A particle in a polyiamond of 24 triangles

·· ·· ▲A ·· ▲B ·· ·· ·· ··
▼C ▲D ▼E ▲F ▼G ▲H ▼I ▲J ··
▲K ▼L ▲M ▼N ▲O ▼P ▲Q ▼R ▲S
▼T ·· ▼U ·· ▼V ▲W ▼X ·· ··

These equilateral triangles of side 1 are joined along their common edges. Bound the lowest eigenvalue λ₁ of the continuum −∇² with hard walls. Is the uncorrected Crouzeix–Raviart level a lower bound?

Bounds are rounded outwards (lower ones down, upper ones up), and the tabulated levels μ are rounded down. Gaps and percentages come from the printed numbers.

The area is 6√3, so Faber–Krahn gives λ₁ ≥ 1.748. Along the three lattice directions, chord lengths ℓ are at most (5, 4, 3) in N and O; (4, 4, 3) in E and F; (5, 3, 3) in L, M, P and Q. Each chord costs at least π²/ℓ², |∇ψ|² is 2/3 of the three squared derivatives' sum, and no triangle, listed or not, has a smaller Σ1/ℓ² than the first, so λ₁ ≥ (2π²/3)(1/25 + 1/16 + 1/9) ≥ 1.405.

Crouzeix–Raviart functions are linear on each triangle and match only at edge midpoints. Their lowest level μ obeys μu = 16u − 4s, where s sums u over the other edges of an edge's two triangles. By Collatz–Wielandt, the largest s/u for any positive u on the 27 inner edges bounds μ from below:

edge | u | s | s/u ≤
AE | 40 | 59 + 80 = 139 | 3.475
BG | 46 | 85 + 75 = 160 | 3.479
CD | 33 | 59 + 54 = 113 | 3.425
DE | 59 | 40 + 33 + 54 + 80 = 207 | 3.509
DL | 54 | 33 + 59 + 36 + 61 = 189 | 3.500
EF | 80 | 40 + 59 + 85 + 97 = 281 | 3.513
FG | 85 | 46 + 80 + 97 + 75 = 298 | 3.506
FN | 97 | 80 + 85 + 83 + 92 = 340 | 3.506
GH | 75 | 46 + 85 + 51 + 81 = 263 | 3.507
HI | 51 | 75 + 81 + 22 = 178 | 3.491
HP | 81 | 75 + 51 + 86 + 71 = 283 | 3.494
IJ | 22 | 51 + 25 = 76 | 3.455
JR | 25 | 22 + 44 + 20 = 86 | 3.440
KL | 36 | 54 + 11 + 61 = 126 | 3.500
KT | 11 | 36 | 3.273
LM | 61 | 54 + 36 + 83 + 41 = 214 | 3.509
MN | 83 | 97 + 61 + 41 + 92 = 291 | 3.507
MU | 41 | 61 + 83 = 144 | 3.513
NO | 92 | 97 + 83 + 86 + 57 = 323 | 3.511
OP | 86 | 81 + 92 + 57 + 71 = 301 | 3.500
OV | 57 | 92 + 86 + 22 = 200 | 3.509
PQ | 71 | 81 + 86 + 44 + 38 = 249 | 3.508
QR | 44 | 25 + 71 + 38 + 20 = 154 | 3.500
QX | 38 | 71 + 44 + 18 = 133 | 3.500
RS | 20 | 25 + 44 = 69 | 3.450
VW | 22 | 57 + 18 = 75 | 3.410
WX | 18 | 38 + 22 = 60 | 3.334

So μ ≥ 16 − 4×281/80 = 39/20, from EF. Liu's bound 1/λ₁ ≤ 1/μ + (0.1893h)² allows for what such functions miss on triangles of side h. With h = 1 it gives λ₁ ≥ 1.822. From above, take a continuous piecewise linear ψ with these values on the lattice with h = 1/2, where dots lie on the wall:

             ·       ·
           ·   ·   ·   ·
 ·   ·   ·   4   ·   6   ·   ·   ·
   ·   3   7  11  13  14  11   7   ·
     ·   6  12  17  20  20  15   7   ·
   ·   3   7  11  16  20  18  11   4   ·
 ·   1   ·   4   ·  11  14  10   ·   ·   ·
   ·   ·   ·   ·   ·   6   6   ·
     ·       ·       ·   ·   ·

With Σψ² = 4111 and Σψψ′ = 10220 over neighbouring pairs, λ₁ ≤ 32(12333 − 10220)/(12333 + 10220) ≤ 2.999. On finer meshes, the same two methods give:

h | edges | μ | lower | upper | gap/upper | time
1/2 | 126 | 2.3885 | 2.338 | 2.988 | 22% | 9 ms
1/4 | 540 | 2.541 | 2.526 | 2.763 | 8.6% | 20 ms
1/8 | 2232 | 2.6012 | 2.5974 | 2.6875 | 3.4% | 60 ms
1/16 | 9072 | 2.6252 | 2.6242 | 2.6600 | 1.3% | 0.6 s (also bounding λ₂ to λ₅)

Given λ₂ ≥ 4.52 from the last mesh, Lehmann–Goerisch with 2793 quartic functions narrows this to 2.64188 ≤ λ₁ ≤ 2.64208.

At h = 1, μ ≈ 1.997. With λ₁ ≈ 2.6420, and from h = 1 to 1/16, μ/λ₁ − 1 is −24%, −9.6%, −3.8%, −1.5% and −0.64%. So μ isn't seen to exceed λ₁ on these meshes, though only Liu's term guarantees a bound. That term accounts for 17% of the slack at h = 1/2 and 5.6% at 1/16.